Confining the equilibrium size of ³Ag in two electrons on four charges 3/4 (60° rhombus)

Two electrons move in the continuum around fixed point charges: X(1), X(2), X(3) and X(4) go round a rhombus of side R, whose angle at X(1) is 60°. In atomic units Ĥ = h₁ + h₂ + 1/r₁₂ + C/R, with h = −∇²/2 − (3/4)/r_X(1) − (3/4)/r_X(2) − (3/4)/r_X(3) − (3/4)/r_X(4). Here C/R is the centres' exact repulsion, so C is 5·(9/16)/1 + (9/16)/1.732 ≈ 3.137. The point group is D2h, with X(1) at (0.87, 0, 0)R, X(2) at (0, 0.50, 0)R, X(3) at (−0.87, 0, 0)R and X(4) at (0, −0.50, 0)R. E(R) is the lowest level in ³Ag (totally symmetric). Where is its minimum, with the shape held fixed?

Bounds are rounded outwards (lower ones down, upper ones up), C is rounded down in the bound for small R, and each chord's constant term comes from its rounded slope. Gaps and percentages come from the printed numbers, and the gaps are rounded up.

At each size, h is replaced by certified lower bounds on its levels, and 1/r₁₂ by the smaller (Q r₁₂ Q)⁻¹ on a set Q of orbital pairs. That is Bazley's lower bound on E, and it also gives a ρ below the next level. A normalized ψ of K correlated Gaussians gives the upper bound λ, with residual r = (Ĥ − λ)ψ. For a shift c that makes Ĥ + c positive, (Ĥ − E)(Ĥ − ρ)/(Ĥ + c) ≥ 0. This weighted form of Temple's inequality puts E within the gap μ(ρ + c)/(ρ − λ) of λ, for a certified μ ≥ ⟨r|(Ĥ + c)⁻¹|r⟩, rounded up far enough to cover the rounding of λ. An uncertified scan with a small basis locates the well and guides the choice of sizes. At R = 5.6, where ρ = −0.394 and c = 2.03:

K | λ | weighted gap
8 | −0.5851 | 0.00463·1.636/0.1911 ≤ 0.0397
16 | −0.5871 | 0.00128·1.636/0.1931 ≤ 0.0109
32 | −0.58768 | 0.000301·1.636/0.19368 ≤ 0.00255
64 | −0.587802 | 4.02×10⁻⁵·1.636/0.193802 ≤ 0.000340
128 | −0.5878161 | 4.99×10⁻⁶·1.636/0.1938161 ≤ 0.0000422
256 | −0.58781776 | 7.41×10⁻⁷·1.636/0.19381776 ≤ 0.00000626

The well's lowest upper bound is U = −0.58781776, at R = 5.6. Other sizes, each with its own c, can do with fewer Gaussians where they lie well above that:

R | Bazley | ρ | K | λ | weighted gap | best lower bound L | seconds
2 | −0.3185 | −0.233 | 8 | −0.308 | 0.0124·2.459/0.075 ≤ 0.407 | −0.3185 | 11
3.9 | −0.5698 | −0.401 | 64 | −0.562389 | 7.01×10⁻⁵·1.585/0.161389 ≤ 0.000689 | −0.563078 | 15
4.9 | −0.5891 | −0.399 | 128 | −0.5851382 | 6.48×10⁻⁶·1.611/0.1861382 ≤ 0.0000561 | −0.5851943 | 39
5.3 | −0.5908 | −0.400 | 128 | −0.5874315 | 4.96×10⁻⁶·1.619/0.1874315 ≤ 0.0000429 | −0.5874744 | 47
5.47 | −0.5923 | −0.395 | 256 | −0.58776287 | 7.06×10⁻⁷·1.642/0.19276287 ≤ 0.00000602 | −0.58776889 | 120
5.53 | −0.5915 | −0.394 | 256 | −0.58780760 | 6.10×10⁻⁷·1.629/0.19380760 ≤ 0.00000513 | −0.58781273 | 110
5.6 | −0.5913 | −0.394 | 256 | −0.58781776 | 7.41×10⁻⁷·1.636/0.19381776 ≤ 0.00000626 | −0.58782402 | 140
5.635 | −0.5912 | −0.394 | 256 | −0.58780708 | 5.98×10⁻⁷·1.64/0.19380708 ≤ 0.00000507 | −0.58781215 | 110
5.7 | −0.5917 | −0.394 | 256 | −0.58776102 | 6.78×10⁻⁷·1.646/0.19376102 ≤ 0.00000576 | −0.58776678 | 130
5.86 | −0.5919 | −0.393 | 256 | −0.58751796 | 6.87×10⁻⁷·1.662/0.19451796 ≤ 0.00000587 | −0.58752383 | 100
6.25 | −0.5896 | −0.392 | 128 | −0.5863319 | 4.11×10⁻⁶·1.677/0.1943319 ≤ 0.0000355 | −0.5863674 | 35
7.1 | −0.5848 | −0.394 | 64 | −0.582283 | 2.87×10⁻⁵·1.735/0.188283 ≤ 0.000265 | −0.582548 | 19
8.9 | −0.5760 | −0.406 | 32 | −0.57400 | 0.000129·1.812/0.16800 ≤ 0.00140 | −0.57540 | 12
12 | −0.5690 | −0.409 | 16 | −0.56756 | 0.000450·1.9/0.15856 ≤ 0.00540 | −0.5690 | 30

Scaling lengths by R turns R²Ĥ into a kinetic energy plus R times a fixed potential, so R²E is concave and lies above its chords. Between sizes a and b, R²(E − U) is therefore at least its own chord less |U|(R − a)(b − R). Give each size with L > U the reach w = R√((L − U)/|U|), rounded down. By Cauchy–Schwarz, E stays above U between two sizes whose reaches add up to more than the step between them:

R | L − U | w | w + next w, against the step
2 | 0.26931776 | 1.35 | 2.15 > 1.9
3.9 | 0.02473976 | 0.8 | 1.127 > 1
4.9 | 0.00262346 | 0.327 | 0.455 > 0.4
5.3 | 0.00034336 | 0.128 | 0.1778 > 0.17
5.47 | 0.00004887 | 0.0498 | 0.0659 > 0.06
5.53 | 0.00000503 | 0.0161 | —
5.6 | −0.00000626 | no reach | —
5.635 | 0.00000561 | 0.0174 | 0.0704 > 0.065
5.7 | 0.00005098 | 0.053 | 0.184 > 0.16
5.86 | 0.00029393 | 0.131 | 0.441 > 0.39
6.25 | 0.00145036 | 0.31 | 0.982 > 0.85
7.1 | 0.00526976 | 0.672 | 1.962 > 1.8
8.9 | 0.01241776 | 1.29 | 3.43 > 3.1
12 | 0.01881776 | 2.14 | —

For small R, uniting the centres and dropping the electrons' repulsion (1s 2s, charge 3) gives E ≥ −5.625 + 3.1372/R, which is at least −0.40 up to R = 0.6. Its reach there is 0.339, and 1.689 > 1.4 joins it to R = 2. Over R ≤ 12, then, E is lowest between R = 5.53 and 5.635 (±0.94%), which proves a local minimum. The chords there, rounded down to R²E ≥ 18.23135494 − 6.54741361R and 18.48906907 − 6.59343399R, keep E above −0.5878421 and −0.5878254, so that minimum is in [−0.5878421, −0.58781776]. Reaching R = 12 from there costs at least 0.01881776. The minimum is between 0.02531776 and 0.0253421 below separated centres with one 1s electron on a charge 3/4 and one 1s electron on another charge 3/4 (−9/32 − 9/32 = −0.5625), a depth known to ±0.048%. Other ways of breaking up, or of changing shape, may lie lower. Bazley's bounds alone first exceed U at R = 3.9 and 7.1, going outwards.